Rydberg blockade on a 20-site patch of the maple-leaf lattice, at detuning Δ = 2

20 atoms sit on a triangular grid of spacing 1 (dots are empty):
 1   2   .   .   .
   3   4   .   .   5
 .   6   7   8   9
  10  11  12  13   .
14  15   .  16  17
   .   .  18   .  19
 .   .  20   .   .
A radius of 1.9 blockades 56 pairs. No such pair may be doubly excited. In units of half the Rabi frequency, H = −Σ σˣᵢ − Δk on the allowed configurations, where k counts excited atoms and Δ = 2. Bound the lowest energy E₀.

Bounds, including those on Hψ/ψ, ⟨k⟩ and the cliques' levels, are rounded outwards (lower ones down, upper ones up). Widths come from the printed bounds.

Keeping the blockade only inside the cliques {1,2,3,4}, {5,8,9}, {6,7,10,11}, {12,13,16,17}, {14,15}, {18,20}, {19} enlarges the space, which can only lower the energy. Each clique is then a superatom whose drive grows as √size, with lowest level −(2 + √(4 + 4×4))/2 > −3.237, −(2 + √(4 + 4×3))/2 = −3, −(2 + √(4 + 4×2))/2 > −2.733 and −(2 + √(4 + 4×1))/2 > −2.415, so E₀ ≥ −3×3.237 − 3 − 2×2.733 − 2.415 = −20.592.

Off-diagonal elements are ≤ 0, so E₀ ≥ min Hψ/ψ for any ψ > 0 (Barta). The N(k) configurations with k excitations leave at most F(k) atoms free to be excited. Take ψ = 1ᵏ. Then Hψ/ψ (last column) is lowest for an excited set that leaves the most free:
k | N | such a set | its free atoms | F | −k − 2k − F ≥
0 | 1 | {} | {1…20} | 20 | −20
1 | 20 | {20} | {1…17,19} | 18 | −21
2 | 134 | {5,20} | {1,2,3,4,6,7,10…17,19} | 15 | −21
3 | 392 | {5,19,20} | {1,2,3,4,6,7,10…15} | 12 | −21
4 | 539 | {5,13,19,20} | {1,2,3,4,6,10,11,14,15} | 9 | −21
5 | 334 | {1,5,13,19,20} | {6,10,11,14,15} | 5 | −20
6 | 74 | {1,5,6,13,14,19} | {18,20} | 2 | −20
7 | 2 | {1,5,6,13,14,18,19} | {} | 0 | −21
So this ψ gives E₀ ≥ −21.00. From above, ψ = 1.6ᵏ weights the rows by N×2.56ᵏ ≈ 1, 51.2, 878, 6577, 23,150, 36,724, 20,829, 1441. The unrounded weights give ⟨k⟩ ≥ 4.8278, so E₀ ≤ −(2 + 2/1.6)⟨k⟩ ≤ −15.69.

Now let ψ be any function of k. Barta gives E₀ ≥ −20.39 if every ratio r(k) = ψ(k+1)/ψ(k) has F(k)r(k) ≤ 20.39 − 2k − k/r(k−1). Rounding each down:
  r(0) = 20.39/20 → 1.019
  r(1) = (20.39 − 2 − 1/1.019)/18 → 0.967
  r(2) = (20.39 − 4 − 2/0.967)/15 → 0.954
  r(3) = (20.39 − 6 − 3/0.954)/12 → 0.937
  r(4) = (20.39 − 8 − 4/0.937)/9 → 0.902
  r(5) = (20.39 − 10 − 5/0.902)/5 → 0.969
  r(6) = (20.39 − 12 − 6/0.969)/2 → 1.099
and finally 20.39 − 14 − 7/1.099 ≈ 0.021 ≥ 0. This is a tridiagonal eigenproblem with squared off-diagonals (k+1)F(k) = 20, 36, 45, 48, 45, 30, 14. Rayleigh's upper bound replaces F(k) by its mean (k+1)N(k+1)/N(k), giving 20, 2²×134/20 ≈ 26.8, 3²×392/134 ≈ 26.3, 4²×539/392 ≈ 22.0, 5²×334/539 ≈ 15.5, 6²×74/334 ≈ 7.98, 7²×2/74 ≈ 1.32.

Barta's and Rayleigh's bounds, each optimized separately, with parameters counted after symmetry and widths relative to the 3.3358 that driving provably gains below −14:
  ψ(k), from the two tridiagonal eigenvalues (7 parameters): [−20.3866, −15.8322], 137%
  a factor per excited atom (20 parameters): [−18.9849, −17.3134], 50%
  × a function of k (26 parameters, 0.1 s): [−18.4166, −17.3165], 33%
  × a factor per free atom (41 parameters, 0.3 s): [−17.5980, −17.3334], 7.9%
  × pair factors at distance 2 in the blockade graph (114 parameters, 4 s): [−17.4149, −17.3345], 2.4%
  eigenvector (all 1496 configurations): [−17.3359, −17.3358]

Elsewhere ψ(k) gives [−4.44, −3.85] at Δ = −4, [−12.01, −8.80] at Δ = 0 and [−140.71, −140.06] at Δ = 20. For large Δ the ends approach −7Δ − 14/Δ and −7Δ − 1.32/Δ.